The second P° level of four bosons on a centre of charge 18, by projecting the repulsion

Four identical spinless bosons of unit mass and charge −1 move around a fixed charge Z = 18. In the continuum and in atomic units, H = Σᵢ(pᵢ²/2 − 18/rᵢ) + Σᵢ<ⱼ 1/rᵢⱼ. The sector P° has L = 1 and odd parity, with multiplets at E₁ ≤ E₂ ≤ …. Enclose E₂.

Bounds and ranges are rounded outwards (lower ends down, upper ends up), with the blocks' levels rounded down. The shares kept and each step's gap come from the printed numbers.

Without repulsion the orbitals lie at −162/n², and P° begins with 1s³2p at −526.5; 1s³3p at −504; 1s³4p at −496.125. So E₂ ≥ −504. As Z → ∞ the second level becomes 1s³3p. The hydrogenic Slater integrals of 1s³3p, in units of Z, are F⁰ = 5/8 for 1s²; F⁰ = 1783/16384, G¹ = 891/65536 for 1s3p.

For a projector P on pair functions, Cauchy–Schwarz gives 1/r₁₂ ≥ P(P r₁₂ P)⁻¹P (Bazley). With a single function this replaces ⟨1/r₁₂⟩ by 1/⟨r₁₂⟩. At Z = 18 the six pairs of 1s³3p P° are:
pair | number | ⟨1/r₁₂⟩ | ⟨r₁₂⟩ | share kept
1s² S | 3 | F⁰ = 11.25 | 0.1215 | 73%
1s3p P° | 3 | F⁰ + G¹/3 = 2.040 | 0.6990 | 70%
Summed over pairs, that keeps 29.0 of a repulsion of 39.9.

Let P cover all pairs from 1s, 2p–3p, so that a boson outside this set feels no repulsion. Lower all omitted orbitals of each l to the first of them, written for instance ≥4p (Fox). This comparison Hamiltonian splits into blocks. The inner block, with all four in the set, has eight states, starting at −490.718 and −474.514. The others have infinitely degenerate levels. Here are the lowest few, one for each symmetry of the core, which is named by its largest component:
1s³ S + ≥4p: −461.178 − 162/16 ≥ −471.303
1s²2p P° + ≥2s: −348.878 − 162/4 ≥ −389.378
No such block undercuts −474.514, so E₂ ≥ −474.514.

Next we add hydrogenic shells or compact orbitals r^(l+j) exp(−36r), j = 0, 1, …, whose one-boson levels are also replaced by lower bounds. Compact (1,1) means one s and one p in all. At each step E₂ lies above the lesser of the two block columns, and below full CI in the same orbitals, all verified in interval arithmetic. Gaps are relative to 38.624, the best CI energy's rise above −504, and times leave out the integrals and the other moves.
step | added | states | inner block's second level | lowest other block | CI | gap | seconds | other moves tried, and their gaps
1 | 1s, 2p–3p | 8 | −474.514 | S + ≥4p at −471.303 | −463.308 | 29% | 0.05 | –
2 | compact (1,1) | 48 | −468.859 | S + ≥4p at −465.715 | −463.688 | 13% | 0.01 | 4p: 26%
3 | compact (2,2,1) | 296 | −467.360 | S + ≥4p at −464.356 | −464.192 | 8.2% | 0.09 | 4p: 10%
4 | 4p | 495 | −467.137 | S + ≥5p at −460.710 | −465.033 | 5.4% | 0.07 | compact (3,3,2,1): 6.0%; 3d: 8.2%
5 | compact (3,3,2,1) | 1998 | −466.595 | S + ≥5p at −460.314 | −465.208 | 3.6% | 0.3 | 5p: 5.0%; 3d: 5.4%
6 | compact (5,4,3,2) | 6617 | −466.319 | S + ≥5p at −460.136 | −465.294 | 2.7% | 0.7 | 5p: 3.2%; 3d: 3.6%
7 | compact (7,6,5,4,3) | 49356 | −466.011 | S + ≥5p at −459.950 | −465.376 | 1.6% | 7.6 | 5p: 2.4%; 3d: 2.6%
Thus −466.011 ≤ E₂ ≤ −465.376, from step 7.

These diagnostics are uncertified, and use unrounded values. The last CI state's repulsion of 37.3 comes mainly from the pair symmetries below. The fourth column is the share that the projection misses in each step's own CI state. The last is how far the second inner level, whichever state that then is, falls if this symmetry's repulsion is dropped.
symmetry | pairs | repulsion | missed at steps 1–7 | fall
S | 3.00 | 32.1 | 26%, 6.6%, 3.3%, 3.3%, 2.4%, 1.9%, 1.3% | 32.5
P° | 3.00 | 5.15 | 32%, 20%, 10%, 4.6%, 2.3%, 1.5%, 0.84% | 5.46
In all 0.46 is missed, 91% of it in S pairs, against a last gap of 0.635. Traces aside, the CI state (in brackets, the inner block's) has 3.000 (3.000) s and 1.000 (1.000) p bosons, and in unscreened orbitals it includes 86.1% (87.3%) 1s³3p, 10% (7.2%) 1s³4p and 2.4% (2.1%) 1s³2p.

The P° continuum starts at the lowest S level of three bosons, which a separate calculation puts in [−453.06, −453.05]. So E₂ is bound by 12.31 to 12.97. Step 7's other eigenvalues put E₁ in [−481.352, −480.817]. With the inner block's next level in place of its second, the lower bound on E₃ first clears −465.376 at step 3, with −464.356, and reaches −460.698 at step 7, which proves E₃ − E₂ ≥ 4.678.

Beyond first order, Δ = E₂ + (14/9)Z² − 2.21507Z lies in [−1.883, −1.247]. Projection and CI at other charges give:
Z = 6 (1s, 2p–5p + 25 compact): E₂ in [−44.157, −44.041], Δ in [−1.448, −1.331]
Z = 10 (1s, 2p–4p + 25 compact): E₂ in [−134.989, −134.718], Δ in [−1.585, −1.313]